Casimir bounds for spins 2 on a tetrakis hexahedron

All 14 sites have spin s = 2. H = Σ J Sᵢ·Sⱼ over 36 bonds:
J = 1 on the path 1–2–…–14, 1–4, 1–6, 1–7, 2–4, 2–7, 2–12, 2–13, 3–10, 3–12, 4–6, 4–10, 5–9, 5–10, 6–8, 6–9, 7–13, 7–14, 8–14, 9–11, 9–14, 10–12, 11–14, 12–14
Bound E₀, the lowest of its 6.1×10⁹ energies, by splitting H into solvable pieces.

Bounds are rounded outwards (lower ones down, upper ones up). Gaps, the slack and its shares come from the printed numbers.

If H is a sum of pieces, E₀ is at least the sum of their lowest eigenvalues. S(A) sums the spins on the sites A, so S(A)² = Σ s(s+1) + 2Σ Sᵢ·Sⱼ. Two such spins of sizes a and b, coupled to c (written a ⊗ b → c), have S(A)·S(B) = [c(c+1) − a(a+1) − b(b+1)]/2. Images are under the 48 symmetries generated by (3 13)(4 7)(5 8)(10 14), (2 4 6 7)(3 5 8 13)(9 14 12 10) and (1 3)(6 10)(7 12)(8 11).

Minimizing each bond, E₀ ≥ −36×2×(2 + 1) = −216. That would need S₂·S(1,3,4,7,12,13) = −6×6 = −36, below its minimum −26.

A star is a site with some of its neighbours. A linear program shares the couplings among stars:
  0.5 S₂·S(1,3,4,7,12,13) ≥ −0.5×2×(12 + 1) = −13 [8 images]
  0.5 S₁·S(2,4,6,7) ≥ −0.5×2×(8 + 1) = −9 [6 images]
Pairs in several pieces get their full J: 2×0.5 = 1 on 1–2, 2–4 (and pairs equivalent by symmetry). So E₀ ≥ −8×13 − 6×9 = −158. No weights do better: ⟨Sᵢ·Sⱼ⟩ = −4.5 on 1–2; −25/6 on 2–4 (and images) obeys all such inequalities at this energy. But it makes S(1,2,4)² = 18 + 2×(−2×4.5 − 25/6) = −25/3, below its minimum 0.

Adding triangles:
  0.25 S(1,2,4)² ≥ 0 [24 images]
Pairs in several pieces get their full J: 2×0.5 = 1 on 1–2, 2–4 (and pairs equivalent by symmetry). Subtract the squares' s(s+1) terms, 18×6 = 108. So E₀ ≥ −108. Bicliques such as S(2,6)·S(1,4,7) gain nothing.

S(A)², S(B)² and S(A)·S(B) commute, so mixed pieces are solvable too, bonded or not:
  (7/18) S₂·S(1,3,4,7,12,13) + (1/18) S(1,3,4,7,12,13)² is least at 2 ⊗ 7 → 5: (7/18)×(−16) + (1/18)×56 = −28/9 [8 images]
  (1/6) S₁·S(2,4,6,7) + (1/27) S(2,4,6,7)² is least at 2 ⊗ 4 → 2: (1/6)×(−10) + (1/27)×20 = −25/27 [6 images]
  −(1/9) S₂·S(4,5,6,10) + (1/27) S(4,5,6,10)² is least at 2 ⊗ 3 → 5: −(1/9)×6 + (1/27)×12 = −2/9 [24 images]
  −(2/9) S₁·S₃ ≥ −(2/9)×2×2 = −8/9 [12 images]
Pairs in several pieces get their full J: 7/18 + 1/6 + 2×1/9 + 3×2/27 = 1 on 1–2; 2×1/9 − 2/9 = 0 on 1–3; 1/9 − 1/9 = 0 on 1–9; 2×7/18 + 6×2/27 − 2×1/9 = 1 on 2–4; 2×1/9 + 3×2/27 − 4×1/9 = 0 on 2–6 (and pairs equivalent by symmetry). Subtract the squares' s(s+1) terms, (64/9)×6 = 128/3. So E₀ ≥ −8×28/9 − 6×25/27 − 24×2/9 − 12×8/9 − 128/3 = −802/9.

Any state's mean energy bounds E₀ from above. A collinear state with 4, 7, 9, 12 down frustrates 1–2, 1–6, 2–3, 2–13, 3–10, 5–6, 5–10, 6–8, 8–14, 10–11, 11–14, 13–14 and gives −24×4 + 12×4 = −48. In a coupled state Sᵢ acts as gᵢS(A) (projection theorem), with g = 1 at first. Joining A to B adds the energy K times the product S(A)·S(B), where K = Σ J gᵢgⱼ over the bonds between them:
  Align S(1,3,5,8,11,13) to 12: g = 1/6.
  Align S(2,6,10,14) to 8: g = 1/4.
  Align S(4,7,9,12) to 8: g = 1/4.
  S(2,6,10,14) with S(4,7,9,12), 8 ⊗ 8 → 8: product (72 − 72 − 72)/2 = −36, K = 12×1×(1/4)×(1/4) = 0.75, energy −27; g scales by 1/2 and 1/2.
  S(1,3,5,8,11,13) with S(2,4,6,7,9,10,12,14), 12 ⊗ 8 → 4: product (20 − 156 − 72)/2 = −104, K = 24×1×(1/8)×(1/6) = 0.5, energy −52.
So E₀ ≤ −27 − 52 = −79, with S = 4.

method | certified E₀ | relative gap to −82.102
36 bonds | ≥ −216.000 | 163%
+ 522 stars | ≥ −158.000 | 92%
+ 24 triangles | ≥ −108.000 | 32%
+ 54 bicliques | ≥ −108.000 | 32%
50 pieces as above | ≥ −89.112 | 8.5%
best mixed pieces found on pairs, ≤ 6 connected sites, stars or bicliques (<0.1 s) | ≥ −89.064 | 8.5%
SDP, ⟨O†O⟩ ≥ 0 for O linear in the spins (7 moments, <0.1 s) | ≥ −108.001 | 32%
SDP, O quadratic (145 moments, 0.2 s) | ≥ −83.610 | 1.8%
collinear | ≤ −48.000 | 42%
coupled | ≤ −79.000 | 3.8%
matrix-product state (80 multiplets kept, S = 4, 12 s) | ≤ −82.102 | 0

Uncertified ⟨Sᵢ·Sⱼ⟩, averaged over images, in the matrix-product state (coupled state in brackets): −2.28 (−2.17) on 1–2, −2.29 (−2.25) on 2–4. The last split's slack, −82.102 + 89.112 = 7.01, divides among its pieces by how far their means in that state (from unrounded correlations) exceed their minima:
piece | mean | minimum | share with images
−(1/9) S₂·S(4,5,6,10) + (1/27) S(4,5,6,10)² | −0.058 | −2/9 | 56%
(7/18) S₂·S(1,3,4,7,12,13) + (1/18) S(1,3,4,7,12,13)² | −2.93 | −28/9 | 21%
(1/6) S₁·S(2,4,6,7) + (1/27) S(2,4,6,7)² | −0.75 | −25/27 | 15%
−(2/9) S₁·S₃ | −0.842 | −8/9 | 8%